The order of the low levels of LiHe₂H⁶⁺ (square, R = 1.25 bohr)

Two electrons move in the continuum around fixed nuclei: Li, He(1), H and He(2) go round a square of side R, where R = 1.25. In atomic units Ĥ = h₁ + h₂ + 1/r₁₂, with h = −∇²/2 − 3/r_Li − 2/r_He(1) − 1/r_H − 2/r_He(2). Energies omit the nuclear repulsion, 2·2/1.25 + 2·6/1.25 + 3/1.7678 + 4/1.7678 ≈ 16.760. The point group is C2v, with Li at (0, 0, 0.66), He(1) at (0, 0.88, −0.22), H at (0, 0, −1.10) and He(2) at (0, −0.88, −0.22). Levels are numbered 1¹A₁, 2¹A₁, … in each sector. How much of their order can be proved?

Bounds are rounded outwards (lower ones down, upper ones up). Gaps come from the printed numbers.

The states of h below −1.58 are counted by the eigenvalues above 1 of its Birman–Schwinger kernel. Expanding that in 2024 Sturmians, with a bound on the rest, shows that eigenvalue number 29 is at most 0.962, so there are only 28: 12×a₁ + 7×b₂ + 6×b₁ + 3×a₂. Gaussian orbitals |i⟩ approximate those, and 2×b₁ + 5×a₁ + 3×b₂ + a₂ more allow for correlation. Bounds on their residuals prove h ≥ Σ eᵢ|i⟩⟨i| − 1.58(1 − P), where P projects on all 39. These are the main ones used below, with their radius about the centre of charge, their mean inverse distance from each kind of centre (which shows where they sit) and their e:

orbital | √⟨r²⟩ | ⟨1/r_Li⟩ | ⟨1/r_He(1)⟩ | ⟨1/r_H⟩ | e
1a₁ | 0.806 | 2.77 | 0.90 | 0.63 | −8.439
2a₁ | 1.03 | 1.27 | 1.23 | 1.00 | −6.183
1b₂ | 1.10 | 0.86 | 1.46 | 0.76 | −5.957
1b₁ | 1.26 | 0.94 | 0.76 | 0.66 | −4.372
3a₁ | 1.4 | 0.72 | 0.96 | 1.26 | −4.084
4a₁ | 1.7 | 0.87 | 0.66 | 0.71 | −3.665
2b₂ | 1.5 | 0.90 | 0.78 | 0.62 | −3.502

Without repulsion a configuration has its bare energy, the sum of its e. A state with an electron outside P is only known to lie above −8.439 − 1.58 = −10.019, a ceiling on every bound from these orbitals. Bazley's projection restores part of the repulsion: by Cauchy–Schwarz, 1/r₁₂ is at least the operator that is (Q r₁₂ Q)⁻¹ on a set Q of configurations and 0 elsewhere, so that replacement lowers every level. Here Q holds all 1521 products, and the true Ĥ in the same space gives upper bounds (39 s). Each gap is relative to the level's distance below the one-electron ion at −8.436.

level | leading configuration (uncertified) | its bare energy | lower | upper | gap
1¹A₁ | (1a₁)² 94% | −8.439 − 8.439 = −16.878 | −15.434 | −15.330 | 1.5%
1³A₁ | 1a₁ 2a₁ over 99% | −8.439 − 6.183 = −14.622 | −13.839 | −13.822 | 0.32%
1³B₂ | 1a₁ 1b₂ over 99% | −8.439 − 5.957 = −14.396 | −13.621 | −13.604 | 0.33%
2¹A₁ | 1a₁ 2a₁ 92% | −8.439 − 6.183 = −14.622 | −13.504 | −13.399 | 2.1%
1¹B₂ | 1a₁ 1b₂ 98% | −8.439 − 5.957 = −14.396 | −13.483 | −13.446 | 0.74%
1³B₁ | 1a₁ 1b₁ 98% | −8.439 − 4.372 = −12.811 | −12.031 | −12.013 | 0.50%
1¹B₁ | 1a₁ 1b₁ 96% | −8.439 − 4.372 = −12.811 | −11.929 | −11.890 | 1.1%
2³A₁ | 1a₁ 3a₁ 98% | −8.439 − 4.084 = −12.523 | −11.870 | −11.851 | 0.56%
3¹A₁ | 1a₁ 3a₁ 87% | −8.439 − 4.084 = −12.523 | −11.856 | −11.830 | 0.77%
4¹A₁ | (2a₁)² 77% | −6.183 − 6.183 = −12.366 | −11.518 | −11.477 | 1.3%
2³B₂ | 2a₁ 1b₂ 98% | −6.183 − 5.957 = −12.140 | −11.474 | −11.457 | 0.56%
3³A₁ | 1a₁ 4a₁ 96% | −8.439 − 3.665 = −12.104 | −11.416 | −11.398 | 0.61%
5¹A₁ | 1a₁ 4a₁ 90% | −8.439 − 3.665 = −12.104 | −11.326 | −11.283 | 1.5%
3³B₂ | 1a₁ 2b₂ 96% | −8.439 − 3.502 = −11.941 | −11.218 | −11.190 | 1.0%
2¹B₂ | 1a₁ 2b₂ 73% | −8.439 − 3.502 = −11.941 | −11.204 | −11.154 | 1.8%

The same calculation puts every other level at −11.010 or above, so exactly 8·1 + 7·3 = 29 states lie lower, counting each level's spin and spatial degeneracy. The proved order is 1¹A₁ < 1³A₁ < 1³B₂ < {2¹A₁, 1¹B₂} < 1³B₁ < 1¹B₁ < {2³A₁, 3¹A₁} < 4¹A₁ < 2³B₂ < 3³A₁ < 5¹A₁ < {3³B₂, 2¹B₂}, with overlapping enclosures in braces. Repulsion puts 1³B₂ below 2¹A₁, although 1a₁ 1b₂ starts 0.226 above 1a₁ 2a₁.

Separate Temple–Lehmann bounds with correlated Gaussians narrow 1¹A₁ to [−15.3383807, −15.3383105], 1³A₁ to [−13.823372, −13.823230] and 1³B₂ to [−13.6050212, −13.6049420].

Where one configuration makes up at least half of both a triplet and a singlet of the same symmetry, the best of these enclosures test Hund's rule. The means are those of the pure configuration in each spin:

configuration | levels | ⟨r₁₂⟩ | ⟨1/r₁₂⟩ | singlet − triplet | lower level
1a₁ 2a₁ | 1³A₁, 2¹A₁ | 1.39, 1.17 | 0.811, 1.23 | [0.319230, 0.424372] | triplet
1a₁ 1b₂ | 1³B₂, 1¹B₂ | 1.41, 1.23 | 0.802, 1.01 | [0.1219420, 0.1590212] | triplet
1a₁ 1b₁ | 1³B₁, 1¹B₁ | 1.41, 1.27 | 0.829, 1.00 | [0.084, 0.141] | triplet
1a₁ 3a₁ | 2³A₁, 3¹A₁ | 1.66, 1.64 | 0.683, 0.753 | [−0.005, 0.040] | undecided
1a₁ 4a₁ | 3³A₁, 5¹A₁ | 1.66, 1.58 | 0.738, 0.899 | [0.072, 0.133] | triplet
1a₁ 2b₂ | 3³B₂, 2¹B₂ | 1.53, 1.47 | 0.781, 0.910 | [−0.014, 0.064] | undecided